Exact dimer ground states of a spin-(1, 1, ½, ½) chain with two dimers per cell

Each cell n ∈ ℤ has spins aₙ, bₙ, cₙ and dₙ of lengths 1, 1, ½ and ½ (ħ = 1), in that order. With Tₙ = aₙ + bₙ and Uₙ = cₙ + dₙ,

H = D + λV, D = Σₙ [0.5 Tₙ² + Uₙ²], V = Σₙ [dₙ·Tₙ₊₁ + aₙ·Uₙ − bₙ₊₁·Uₙ].

Singlets on these dimers have energy 0. Bracket the range −λ₋ ≤ λ ≤ λ₊ in which no state is lower.

Bounds are rounded outwards (lower ones down, upper ones up), but values after ≈ are rounded to the nearest. Percentages come from the printed bounds.

If C is a spin, or a sum of spins, outside a dimer of total spin T, and has length at most ℓ, then −r T²/2 ≤ C·T ≤ ℓ T²/2, with r = 1 for ℓ = ½ and ℓ + 1 otherwise, the triplet being the worst case. H ≥ 0 as long as each dimer's term in D pays for its terms in λV.

For λ > 0, the terms of V, grouped by dimer, obey dₙ₋₁·Tₙ ≥ −Tₙ²/2 and aₙ·Uₙ − bₙ₊₁·Uₙ ≥ −(2 + 1) Uₙ²/2, so λ₊ ≥ 2/3. H is also the sum of the translates of

0.5 T₂² + 0.46 U₁² + 0.54 U₂² + λ[d₁·T₂ + a₂·U₂ − b₂·U₁],

which on c₁…d₂ first turns negative at |λ| = 1.5446 for total spin 0, 0.9665 for 1, 1.0077 for 2 and 2.8209 for 3 (and no sooner for any other), so λ₊ ≥ 0.966.

Any state with ⟨λV⟩ < 0 wins once |λ| > ⟨D⟩/|⟨V⟩|. Trial states that gained little or nothing are left out. As a product state that repeats every two cells, couple b₁ + c₁ (spin 3/2) with a₁ to total spin ½, pointing up, so that ⟨a₁·b₁⟩ = −5/3, ⟨a₁·c₁⟩ = −5/6, ⟨bᶻ₁⟩ = 5/9, ⟨cᶻ₁⟩ = 5/18 and ⟨aᶻ₁⟩ = −1/3; couple d₁ + b₂ (spin 3/2) with a₂ to total spin ½, pointing up, so that ⟨d₁·a₂⟩ = −5/6, ⟨a₂·b₂⟩ = −5/3, ⟨dᶻ₁⟩ = 5/18, ⟨bᶻ₂⟩ = 5/9 and ⟨aᶻ₂⟩ = −1/3; couple c₂ with d₂ to a singlet, so that ⟨c₂·d₂⟩ = −3/4. Per cell this has ⟨D⟩ = 94/81 and ⟨V⟩ = −155/162, so λ₊ ≤ 188/155 ≈ 1.2129. The best state of a finite run, with singlets elsewhere, gives λ₊ ≤ 1.0814 on a₁…b₂ (total spin 1) and 1.0530 on c₁…b₃ (1). Matrix-product states of bond dimension χ give λ₊ ≤ 1.4244/1.3618 ≤ 1.046 (χ = 8) and 1.4371/1.3774 ≤ 1.0434 (χ = 16). The shares printed above for c₁…d₂ are rounded, so its optimized bound below is higher. Sharing each term among its copies in a cluster, equally or optimally, gives these lower bounds on λ₊:

best cluster tried of each length | equal shares | optimized | short of 1.0434 by | time
c₁…d₂ | 0.9309 | 0.969 | 7.1% | 0.03 s
b₁…d₂ | 0.9309 | 0.969 | 7.1% | 0.04 s
c₁…b₃ | 0.690 | 0.990 | 5.1% | 0.2 s
c₁…c₃ | 0.690 | 0.990 | 5.1% | 0.5 s
c₁…d₃ | 0.807 | 1.014 | 2.8% | 2 s

So 1.014 ≤ λ₊ ≤ 1.0434. The lower bound comes from the row c₁…d₃, and the upper from the state with χ = 16, by separate certificates that are not printed.

For λ < 0, the terms of −V, grouped by dimer, obey −dₙ₋₁·Tₙ ≥ −(1/2) Tₙ²/2 and bₙ₊₁·Uₙ − aₙ·Uₙ ≥ −(2 + 1) Uₙ²/2, so λ₋ ≥ 2/3. H is also the sum of the translates of

0.5 T₂² + 0.55 U₁² + 0.45 U₂² + λ[d₁·T₂ + a₂·U₂ − b₂·U₁],

which on c₁…d₂ first turns negative at |λ| = 1.0760 for total spin 1, 1.0661 for 2, 1.6664 for 3 and 5.0000 for 4 (and no sooner for any other), so λ₋ ≥ 1.066.

As a product state that repeats every two cells, couple c₁ + a₂ (spin 3/2) with b₂ to total spin ½, pointing up, so that ⟨c₁·b₂⟩ = −5/6, ⟨a₂·b₂⟩ = −5/3, ⟨cᶻ₁⟩ = 5/18, ⟨aᶻ₂⟩ = 5/9 and ⟨bᶻ₂⟩ = −1/3; couple b₃ with c₂ to total spin ½, pointing down, so that ⟨c₂·b₃⟩ = −1, ⟨bᶻ₃⟩ = −2/3 and ⟨cᶻ₂⟩ = 1/6; point a₁, d₁, d₂ up. Per cell this has ⟨D⟩ = 23/9 and ⟨V⟩ = 203/108, so λ₋ ≤ 276/203 ≈ 1.3596. Finite runs give λ₋ ≤ 1.2025 on a₁…b₂ (total spin 1) and 1.1808 on c₁…b₃ (1). Matrix-product states give λ₋ ≤ 2.4070/2.1428 ≤ 1.1233 (χ = 4) and 2.2909/2.0632 ≤ 1.1104 (χ = 8). The shares printed above for c₁…d₂ are rounded, so its optimized bound below is higher. Clusters give these lower bounds on λ₋:

best cluster tried of each length | equal shares | optimized | short of 1.1104 by | time
c₁…d₂ | 1.0160 | 1.067 | 3.9% | 0.03 s
b₁…d₂ | 1.0160 | 1.067 | 3.9% | 0.05 s
c₁…b₃ | 0.865 | 1.086 | 2.2% | 0.2 s
c₁…c₃ | 0.865 | 1.086 | 2.2% | 0.6 s
c₁…d₃ | 0.903 | 1.094 | 1.5% | 3 s

So 1.094 ≤ λ₋ ≤ 1.1104. The lower bound comes from the row c₁…d₃, and the upper from the state with χ = 8, by separate certificates that are not printed.